Ground-state bootstrap of two coupled Kerr oscillators with one- and three-photon driving

Bosonic modes a and b have, with no cut-off on the number of quanta,
  H = a†²a² − 3a†a − 0.25(a† + a) + b†²b² − 3b†b − 0.5(b†³ + b³) − 0.5(a†b† + ab) + 0.5a†b†ab.
Bound its lowest eigenvalue E₀ on both sides.

Bounds, including derived ones, are rounded outwards (lower ones down, upper ones up). Widths, growth factors and percentages come from the printed numbers.

Means are taken in a ground state, averaged over complex conjugation, so they are real. The equations of motion are
  [a, H] = 2a†a² + 0.5b†ab − 3a − 0.5b† − 0.25
  [b, H] = 0.5a†ab + 2b†b² − 1.5b†² − 0.5a† − 3b
Stationarity, ⟨[O, H]⟩ = 0, gives
  O = a: 2⟨a†a²⟩ + 0.5⟨b†ab⟩ − 3⟨a⟩ − 0.5⟨b⟩ − 0.25 = 0
  O = b: 0.5⟨a†ab⟩ + 2⟨b†b²⟩ − 1.5⟨b²⟩ − 0.5⟨a⟩ − 3⟨b⟩ = 0
  O = a²: 4⟨a†a³⟩ + ⟨b†a²b⟩ − 4⟨a²⟩ − ⟨b†a⟩ − 0.5⟨a⟩ = 0
  O = a†b: −1.5⟨a†b†a²⟩ + 1.5⟨b†²ab⟩ − 1.5⟨ab²⟩ − 0.5⟨a²⟩ + 0.5⟨b²⟩ + 0.25⟨b⟩ = 0
  O = ab: 2.5⟨a†a²b⟩ + 2.5⟨b†ab²⟩ − 1.5⟨b†²a⟩ − 0.5⟨a†a⟩ − 5.5⟨ab⟩ − 0.5⟨b†b⟩ − 0.25⟨b⟩ − 0.5 = 0
No operator lowers the ground energy, so ⟨O†[H, O]⟩ ≥ 0:
  O = a: −2⟨a†²a²⟩ − 0.5⟨a†b†ab⟩ + 3⟨a†a⟩ + 0.5⟨ab⟩ + 0.25⟨a⟩ ≥ 0
  O = a†: 2⟨a†²a²⟩ + 0.5⟨a†b†ab⟩ + ⟨a†a⟩ − 0.5⟨ab⟩ + 0.5⟨b†b⟩ − 0.25⟨a⟩ − 3 ≥ 0
  O = b: −0.5⟨a†b†ab⟩ − 2⟨b†²b²⟩ + 1.5⟨b³⟩ + 0.5⟨ab⟩ + 3⟨b†b⟩ ≥ 0
  O = b†: 0.5⟨a†b†ab⟩ + 2⟨b†²b²⟩ − 1.5⟨b³⟩ + 0.5⟨a†a⟩ − 0.5⟨ab⟩ + ⟨b†b⟩ − 3 ≥ 0
  O = a†a: 0.5⟨ab⟩ + 0.25⟨a⟩ ≥ 0
  O = a†b: 1.5⟨a†²b†a²b⟩ − 1.5⟨a†b†²ab²⟩ + 1.5⟨a†ab³⟩ + 0.5⟨a†a²b⟩ + 3⟨a†b†ab⟩ − 0.5⟨b†ab²⟩ − 1.5⟨b†²b²⟩ − 0.25⟨b†ab⟩ + 1.5⟨b³⟩ + ⟨ab⟩ ≥ 0

For a short certificate, H equals −12.2 + v†Gv, where the positive pivots of G's Gaussian elimination show that it is a sum of squares:
  v = (b², b†b, a†a, b, a, b†, a†, 1), G = [0.396, 0, 0, −0.0025, 0, −0.5, 0, −0.003; 0, 0.604, 0.25, 0.0455, 0.059, −0.043, −0.059, −2.28; 0, 0.25, 1, 0.124, 0.175, −0.124, −0.175, −2.39; −0.0025, 0.0455, 0.124, 0.038, −0.003, 0.003, −0.047, −0.338; 0, 0.059, 0.175, −0.003, 0.7178, −0.453, 0, −0.536; −0.5, −0.043, −0.124, 0.003, −0.453, 0.918, 0.003, 0.381; 0, −0.059, −0.175, −0.047, 0, 0.003, 0.0622, 0.461; −0.003, −2.28, −2.39, −0.338, −0.536, 0.381, 0.461, 11.2198], pivots ≈ 0.40, 0.60, 0.90, 0.022, 0.66, 6.0×10⁻⁴, 0.0032, 0.27
So E₀ ≥ −12.2. With squares only, the optimum has ⟨(a†a − 1)(a†a − 2)⟩ = −0.035, which no whole number of quanta allows. Imposing the sign of such products, near the mean numbers that diagonalization gives for the Kerr modes and their total, closes 0.35% of its distance from the best upper bound found below.

By themselves, squares O†O with O above degree 2 add nothing, since their leading terms can't cancel. They count in the rows that impose both ⟨O†O⟩ ≥ 0 and ⟨O†[H, O]⟩ ≥ 0, which do not use the products. The table has the least and greatest ⟨H⟩ that the constraints allow, for all O up to a degree, from exactly checked semidefinite duals. The width between them is relative to 0.918, the best upper bound's gain over the best coherent state, whose energy is about −8.163.

constraints | free moments | lower | upper | width | seconds
squares only | 37 | −10.4937 | none | — | 0.03
squares and such products | 37 | −10.4888 | none | — | 0.05
both, degree 2 | 55 | −10.485 | −2.947 | 8.2 | 0.09
both, degree 3 | 129 | −9.220 | −6.081 | 3.4 | 1
both, degree 4 | 241 | −9.08131 | −8.207 | 0.95 | 18

A trial state with 30 oscillator states a mode gives E₀ ≤ −9.08066. With constraints left out at degree 3, each bound's distance from the opposite end of the best interval, [−9.08131, −9.08066], grows by the factor in brackets:

restriction | lower | upper
O above degree 2 only annihilates | −10.049 (×6.9) | −3.047 (×2.0)
O above degree 2 has at most one creation operator | −9.869 (×5.7) | −3.328 (×1.9)
no O above degree 2 mixes modes | −9.541 (×3.3) | −5.108 (×1.3)
⟨O†[H, O]⟩ ≥ 0 only to degree 2, stationarity kept | −9.252 (×1.2) | −3.341 (×1.9)
⟨O†O⟩ only to degree 2 | −10.464 (×9.9) | −6.012 (×1.0)

With ⟨H⟩ at most the trial state's energy, the constraints bound other means, beside uncertified values.

mean of | certified at degree 3 | an optimum with squares only
a†a | [1.43, 1.83] | 1.47
b†b | [2.13, 2.63] | 3.04
a†²a² | [0.96, 1.87] | 0.91
a† + a | [0.6, 2.3] | 0.98
a†² + a² | [−0.2, 1.7] | 0.30
a†b + b†a | [−0.5, 3.5] | 0.19
a†b† + ab | [2.62, 3.60] | 2.87
a†b†ab | [3.56, 4.43] | 4.62

The best coherent state, rounded to a = 1.1 and b = 1.6, gives E₀ ≤ −8.149. The ratio ⟨a†²a²⟩/⟨a†a⟩² is in [0.28, 0.92], so the number distribution is narrower than Poisson's.